Two unequal rooms joined by two doors

The hard box 0 < x < 5, 0 < y < 3 has a thin hard wall at x = 3, open for 0 < y < 1 and 2 < y < 3. Bound the lowest levels of the continuum −∇².

Bounds, including those on the lowest level's shift, are rounded outwards (lower ones down, upper ones up). Gaps, percentages and the shift come from the printed numbers.

Without the wall, the first levels are 34π²/225 = 1.491 and 61π²/225 = 2.676. With the doors shut, the first is 2π²/9 = 2.193245. At energy E, the mode sin qy with q = mπ/3 has κ = √(q² − E), and with unit value at the wall and zero at both ends, its slope drops there by D = κ(coth 3κ + coth 2κ).

Weinstein's method lowers the levels by relaxing ψ = 0 on the wall to the single condition ∫gψ dy = 0. Take g = 12 on (1, 1.25), 7 on (1.25, 1.75) and 12 on (1.75, 2), so that G = ∫g sin qy dy = [12 cos(q) − 5 cos(5q/4) + 5 cos(7q/4) − 12 cos(2q)]/q. At E = 2.13:

m | κ | D | G | G²/D ≤
1 | 1.01655i | −11.532 | 8.9876 | −7.004
3 | 2.782 | 5.564 | −5.3886 | 5.219
5 | 5.028 | 10.06 | 0.447 | 0.020
7 | 7.184 | 14.37 | 2.955 | 0.608
9 | 9.311 | 18.62 | −3.297 | 0.584
11 | 11.426 | 22.85 | 1.266 | 0.071
13 | 13.535 | 27.07 | 1.072 | 0.043
15 | 15.64 | 31.28 | −1.978 | 0.126
17 | 17.74 | 35.48 | 1.217 | 0.042
19 | 19.843 | 39.69 | 0.118 | 0.001

The modes that the table skips have G = 0. The later terms add at most 0.076, for a total of at most −0.214. A negative total means that the constraint removes the one level below E, so λ₁ ≥ 2.13. From above, let ψ solve −∇²ψ = Eψ in each room. Across the doors it is piecewise linear, with 0 at the ends and 1 at 0.5 and 1 at 2.5. Its transform is F = [4 sin(q/2) − 2 sin(q) − 2 sin(2q) + 4 sin(5q/2)]/q². At E = 2.16:

m | κ | D | F | F²D ≤
1 | 1.031202i | −22.025 | 0.48868 | −5.259
3 | 2.7766 | 5.553 | 0.8106 | 3.649
5 | 5.025 | 10.05 | 0.2723 | 0.746
7 | 7.182 | 14.36 | −0.139 | 0.278
9 | 9.309 | 18.62 | −0.0901 | 0.152
11 | 11.425 | 22.85 | −0.004 | 0.001
13 | 13.534 | 27.07 | 0.003 | 0.001
15 | 15.64 | 31.28 | 0.032 | 0.033
17 | 17.74 | 35.48 | 0.0236 | 0.020
19 | 19.84 | 39.68 | −0.019 | 0.015

The modes that the table skips have F = 0. The later terms add at most 0.042, for a total of at most −0.322. This has the sign of ∫|∇ψ|² − Eψ², so λ₁ ≤ 2.16. With several functions of each kind the sums become matrices, whose negative eigenvalues count the levels. The first row below starts afresh, with a constant g on each piece of wall and a single hat function in each door, and later rows subdivide these, most finely near the wall's tips.

functions g, ψ | λ₁ | λ₂ | λ₃ | λ₄ | λ₁'s gap/shift | time
1, 2 | 2.127 to 2.158 | 3.348 to 3.442 | 4.78 to 5.33 | 5.21 to 5.34 | 56% | 0.2 s
4, 4 | 2.131 to 2.147 | 3.362 to 3.406 | 5.222 to 5.286 | 5.236 to 5.290 | 29% | 0.2 s
8, 10 | 2.1359 to 2.1396 | 3.374 to 3.386 | 5.247 to 5.264 | 5.251 to 5.264 | 6.7% | 0.2 s
18, 24 | 2.13747 to 2.13775 | 3.379 to 3.380 | 5.254 to 5.256 | 5.256 to 5.258 | 0.50% | 0.3 s

The shift of λ₁ from the shut room is 0.05549 to 0.05578, and the table divides by the first. That is 7.9% of what removing the wall would give, with 67% of it open.